Three gravitating masses, 1, 1 and 4

In the 3D continuum (ħ = 1), three particles with masses 1, 1 and 4 have
H = p₁²/2 + p₂²/2 + p₃²/8 − 1/r₁₂ − 4/r₁₃ − 4/r₂₃.
E is the bottom of the spectrum at zero total momentum, with no exchange symmetry imposed.

Final and intermediate bounds are rounded outwards (lower ones down, upper ones up), with their coefficients rounded in the safe direction. Gaps come from the printed bounds.

1. Pairs. If the momentum k is conjugate to a separation r, then ak² − g/r is a hydrogen atom, so at least −g²/(4a). A sum of such terms is at least the sum of their minima. If each particle splits its kinetic energy equally among its pairs, they get a = 1/2, 5/16, 5/16, and E ≥ −(1/(1/2) + 2·16/(5/16))/4 = −26.1.

2. Pairs at zero total momentum. Each of these momenta is conjugate to its pair's separation, and is squared using p₁ + p₂ + p₃ = 0:
k₁₂ = p₁/2 − p₂/2, k₁₂² = p₁²/2 + p₂²/2 − p₃²/4
k₁₃ = 0.85p₁ − 0.15p₃, k₁₃² = 0.85p₁² − 0.1275p₂² + 0.15p₃²
k₂₃ = 0.85p₂ − 0.15p₃, k₂₃² = −0.1275p₁² + 0.85p₂² + 0.15p₃²
The kinetic energy is at least 0.182k₁₂² + 0.566k₁₃² + 0.566k₂₃², term by term:
p₁²: (1/2)·0.182 + 0.85·0.566 − 0.1275·0.566 ≤ 1/2
p₂²: (1/2)·0.182 − 0.1275·0.566 + 0.85·0.566 ≤ 1/2
p₃²: −(1/4)·0.182 + 0.15·0.566 + 0.15·0.566 ≤ 1/8
So E ≥ −(1/0.182 + 2·16/0.566)/4 ≥ −15.51.

3. Local energy. The positive ψ = exp(−r₁₂/2 − 3.2r₁₃ − 3.2r₂₃) cancels every 1/r, and by Barta's inequality E is at least the least value of
Hψ/ψ = −1/4 − 6.4 − 6.4 − 1.6·cos θ₁ − 1.6·cos θ₂ − 2.56·cos θ₃,
where θᵢ is the triangle's angle at i. With unit vectors eᵢ along the opposite sides, taken round the triangle, Σ wᵢ cos θᵢ = w₁w₂w₃(Σ 1/wᵢ² − |Σ eᵢ/wᵢ|²)/2. Dropping the square leaves (2.56·1.6/1.6 + 2.56·1.6/1.6 + 1.6·1.6/2.56)/2 = 3.06. So E ≥ −16.11.

4. A trial state. Any state's mean energy bounds E from above. Put r₁₂ = x + y, r₁₃ = x + z, r₂₃ = y + z, with volume r₁₂r₁₃r₂₃ dx dy dz. For the weight exp(−αx − βy − γz), let Π = αβγ. In units of 1/Π³, the overlap (the integral of 1) is 2(α + β + γ)(αβ + αγ + βγ) − 4Π, and the integral of 1/r₁₂ is 2α²β² + (α + β + γ)Π. By parts, ψ = e^(−F) has ⟨p²⟩ = ⟨∇²F⟩/2. Take ψ = exp(−r₁₂/2 − 2r₁₃ − 2r₂₃).
ψ² has (α, β, γ) = (5, 5, 8), Π = 200 and overlap 2·18·105 − 4·200 = 2980. 1/r₁₂ gives 2·25² + 3600 = 4850, 1/r₁₃ gives 2·40² + 3600 = 6800 and 1/r₂₃ gives 2·40² + 3600 = 6800.
Then p₁² gives (1/2)·4850 + 2·6800 = 16025, p₂² gives (1/2)·4850 + 2·6800 = 16025 and p₃² gives 2·6800 + 2·6800 = 27200. The kinetic energy is (1/2)·16025 + (1/2)·16025 + (1/8)·27200 = 19425 and the net attraction is 4850 + 4·6800 + 4·6800 = 59250.
Multiplying the exponents by λ gives ⟨H⟩ ≤ 6.5185λ² − 19.882λ. At λ ≈ 1.525, E ≤ −19.882²/(4·6.5185) ≤ −15.16.

Result: −15.51 ≤ E ≤ −15.16. Relative to the trial state's total binding, 15.16, the gaps are 72.2% (equal shares), 2.3% (tuned shares) and 6.3% (local energy). A large basis gives −15.18 (uncertified), 0.33 above the lower bound and 0.02 below the upper.

Since ⟨k²⟩ ≥ ⟨1/r⟩², step 2 also shows that the true ground state has Σ a(⟨1/r⟩ − g/(2a))² ≤ 15.51 − 15.16 = 0.35. Hence
⟨1/r₁₂⟩ lies within √(0.35/0.182) of 1/(2·0.182), so between 1.36 and 4.14; the trial state has 2.48.
⟨1/r₁₃⟩ lies within √(0.35/0.566) of 4/(2·0.566), so between 2.74 and 4.32; the trial state has 3.48.
⟨1/r₂₃⟩ lies within √(0.35/0.566) of 4/(2·0.566), so between 2.74 and 4.32; the trial state has 3.48.

Second case. Three particles with masses 1, 1 and 4 have
H = p₁²/2 + p₂²/2 + p₃²/8 − 1/r₁₂ − 1/r₁₃ − 1/r₂₃.

1. Pairs. If each particle splits its kinetic energy equally among its pairs, they get a = 1/2, 5/16, 5/16, and E ≥ −(1/(1/2) + 2/(5/16))/4 = −2.1.

2. Pairs at zero total momentum.
k₁₂ = p₁/2 − p₂/2, k₁₂² = p₁²/2 + p₂²/2 − p₃²/4
k₁₃ = 0.7p₁ − 0.3p₃, k₁₃² = 0.7p₁² − 0.21p₂² + 0.3p₃²
k₂₃ = 0.7p₂ − 0.3p₃, k₂₃² = −0.21p₁² + 0.7p₂² + 0.3p₃²
The kinetic energy is at least 0.565k₁₂² + 0.443k₁₃² + 0.443k₂₃², term by term:
p₁²: (1/2)·0.565 + 0.7·0.443 − 0.21·0.443 ≤ 1/2
p₂²: (1/2)·0.565 − 0.21·0.443 + 0.7·0.443 ≤ 1/2
p₃²: −(1/4)·0.565 + 0.3·0.443 + 0.3·0.443 ≤ 1/8
So E ≥ −(1/0.565 + 2/0.443)/4 ≥ −1.572.

3. Local energy. The positive ψ = exp(−r₁₂/2 − 0.8r₁₃ − 0.8r₂₃) cancels every 1/r, and by Barta's inequality E is at least the least value of
Hψ/ψ = −1/4 − 0.4 − 0.4 − 0.4·cos θ₁ − 0.4·cos θ₂ − 0.16·cos θ₃,
where θᵢ is the triangle's angle at i. With unit vectors eᵢ along the opposite sides, taken round the triangle, Σ wᵢ cos θᵢ = w₁w₂w₃(Σ 1/wᵢ² − |Σ eᵢ/wᵢ|²)/2. Here that vector's length is at least 25/4 − 5/2 − 5/2 ≥ 0, so the cosine terms are largest on a line with particle 3 in the middle, where they give 0.4 + 0.4 − 0.16 = 0.64. So E ≥ −1.69.

4. A trial state. Take ψ = exp(−r₁₂/2 − r₁₃ − r₂₃).
ψ² has (α, β, γ) = (3, 3, 4), Π = 36 and overlap 2·10·33 − 4·36 = 516. 1/r₁₂ gives 2·9² + 360 = 522, 1/r₁₃ gives 2·12² + 360 = 648 and 1/r₂₃ gives 2·12² + 360 = 648.
Then p₁² gives (1/2)·522 + 648 = 909, p₂² gives (1/2)·522 + 648 = 909 and p₃² gives 648 + 648 = 1296. The kinetic energy is (1/2)·909 + (1/2)·909 + (1/8)·1296 = 1071 and the net attraction is 522 + 648 + 648 = 1818.
Multiplying the exponents by λ gives ⟨H⟩ ≤ 2.0756λ² − 3.5232λ. At λ ≈ 0.8487, E ≤ −3.5232²/(4·2.0756) ≤ −1.495.

Result: −1.572 ≤ E ≤ −1.495. Relative to the trial state's total binding, 1.495, the gaps are 40.5% (equal shares), 5.2% (tuned shares) and 13.0% (local energy). A large basis gives −1.497 (uncertified).

Since ⟨k²⟩ ≥ ⟨1/r⟩², step 2 also shows that the true ground state has Σ a(⟨1/r⟩ − g/(2a))² ≤ 1.572 − 1.495 = 0.077. Hence
⟨1/r₁₂⟩ lies within √(0.077/0.565) of 1/(2·0.565), so between 0.515 and 1.255; the trial state has 0.859.
⟨1/r₁₃⟩ lies within √(0.077/0.443) of 1/(2·0.443), so between 0.71 and 1.55; the trial state has 1.07.
⟨1/r₂₃⟩ lies within √(0.077/0.443) of 1/(2·0.443), so between 0.71 and 1.55; the trial state has 1.07.